Twisting He₂H₂⁵⁺

In shape I: Nucleus 1 (charge 2) is at (0,0,1.1); nucleus 2 (charge 2) is at (0,0,−1.1); nucleus 3 (charge 1) is at height z = 1.98, 2.2 from the z axis, at azimuth 0°; nucleus 4 (charge 1) is at height z = −1.98, 2.2 from the z axis, at azimuth 0°. They are held fixed. The last azimuths are increased by 60° in II, 120° in III and 180° in IV. An electron in ℝ³ has H = −½Δ − Σ Zᵢ/rᵢ in atomic units, Zᵢ being the 4 charges and rᵢ its distances to them. How do I, II, III and IV rank by the ground energy E, and by E + U with the nuclear repulsion U?

Bounds are rounded outwards (lower ones down, upper ones up). Differences and the percentage come from the printed bounds.

First, each one's point group, its repulsion, and the upper bound from an atomic orbital exp(−Zᵢrᵢ) on the best site:
I (C₂v): U = 4/2.2 + 4/√5.6144 + 4/√14.3264 + 1/3.96 is in [4.81564, 4.81565]. Site 1 feels the potential 2/2.2 + 1/2.37 + 1/3.79 ≈ 1.59, and gives E ≤ −3.59.
II (C₂): U = 4/2.2 + 4/√5.6144 + 4/√14.3264 + 1/√20.5216 is in [4.78386, 4.78387]. Site 1 is as in I.
III (C₂): U = 4/2.2 + 4/√5.6144 + 4/√14.3264 + 1/√30.2016 is in [4.74508, 4.74509]. Site 1 is as in I.
IV (C₂h): U = 4/2.2 + 4/√5.6144 + 4/√14.3264 + 1/√35.0416 is in [4.73204, 4.73205]. Site 1 is as in I.

By Lieb's monotonicity theorem, E can't fall if none of the 6 distances shrinks.
E(I) ≤ E(II): going from one to the other stretches R₃₄ from 3.96 to 4.53.
E(II) ≤ E(III): going from one to the other stretches R₃₄ from 4.53 to 5.50.
E(III) ≤ E(IV): going from one to the other stretches R₃₄ from 5.50 to 5.92.

Write E = −k²/2. Relative to −½Δ + k²/2, each k/rᵢ has the eigenvalue 1/n on the nth shell of Sturmians (hydrogen orbitals with exponent k) about its site. Raising these to 1/(N+1) past shell N can only strengthen the attraction, and dropping them only weaken it, so finite matrices enclose E (Birman–Schwinger). The table has these enclosures, and how many of the 6 pairs they order.
N | I | II | III | IV | by E | by E+U | time
2 | [−5.59, −2.45] | [−5.59, −2.45] | [−5.59, −2.45] | [−5.59, −2.45] | 0 | 0 | 80 ms
4 | [−4.16, −3.21] | [−4.15, −3.20] | [−4.15, −3.19] | [−4.15, −3.19] | 0 | 0 | 90 ms
6 | [−3.88, −3.55] | [−3.88, −3.55] | [−3.88, −3.54] | [−3.88, −3.54] | 0 | 0 | 0.2 s
8 | [−3.81, −3.65] | [−3.81, −3.64] | [−3.81, −3.64] | [−3.81, −3.64] | 0 | 0 | 0.5 s
12 | [−3.765, −3.711] | [−3.764, −3.710] | [−3.762, −3.708] | [−3.761, −3.707] | 0 | 2 | 4.7 s

N = 12 leaves open I/II, II/III, II/IV, III/IV in E + U. The ground state is invariant under its point group, and the same shells give a floor ρ under the second invariant level. So an invariant Gaussian trial function with variance σ² has Temple's E ≥ ⟨H⟩ − σ²/(ρ − ⟨H⟩).
I: 164 functions (6.8 s) give E ≤ ⟨H⟩ ≤ −3.743241 and σ² ≤ 0.000318; with ρ = −2.27, E(I) ≥ −3.743241 − 0.000318/1.473241 ≥ −3.74346.
II: 226 functions (7.3 s) give E ≤ ⟨H⟩ ≤ −3.742179 and σ² ≤ 0.000302; with ρ = −2.22, E(II) ≥ −3.742179 − 0.000302/1.522179 ≥ −3.74238.
III: 226 functions (7.5 s) give E ≤ ⟨H⟩ ≤ −3.740342 and σ² ≤ 0.000319; with ρ = −2.12, E(III) ≥ −3.740342 − 0.000319/1.620342 ≥ −3.74054.
IV: 164 functions (5.1 s) give E ≤ ⟨H⟩ ≤ −3.739527 and σ² ≤ 0.000305; with ρ = −2.05, E(IV) ≥ −3.739527 − 0.000305/1.689527 ≥ −3.73971.

With the best bounds above, the differences in E are II − I in [0.00086, 0.00129], III − II in [0.00163, 0.00204] and IV − III in [0.00063, 0.00102]. So I < II < III < IV. The widest enclosure is 6.2% of the least difference between I and IV, 0.003531. The differences in E + U are III − IV in [0.01201, 0.01242], II − III in [0.03673, 0.03716] and I − II in [0.03048, 0.03093]. So IV < III < II < I.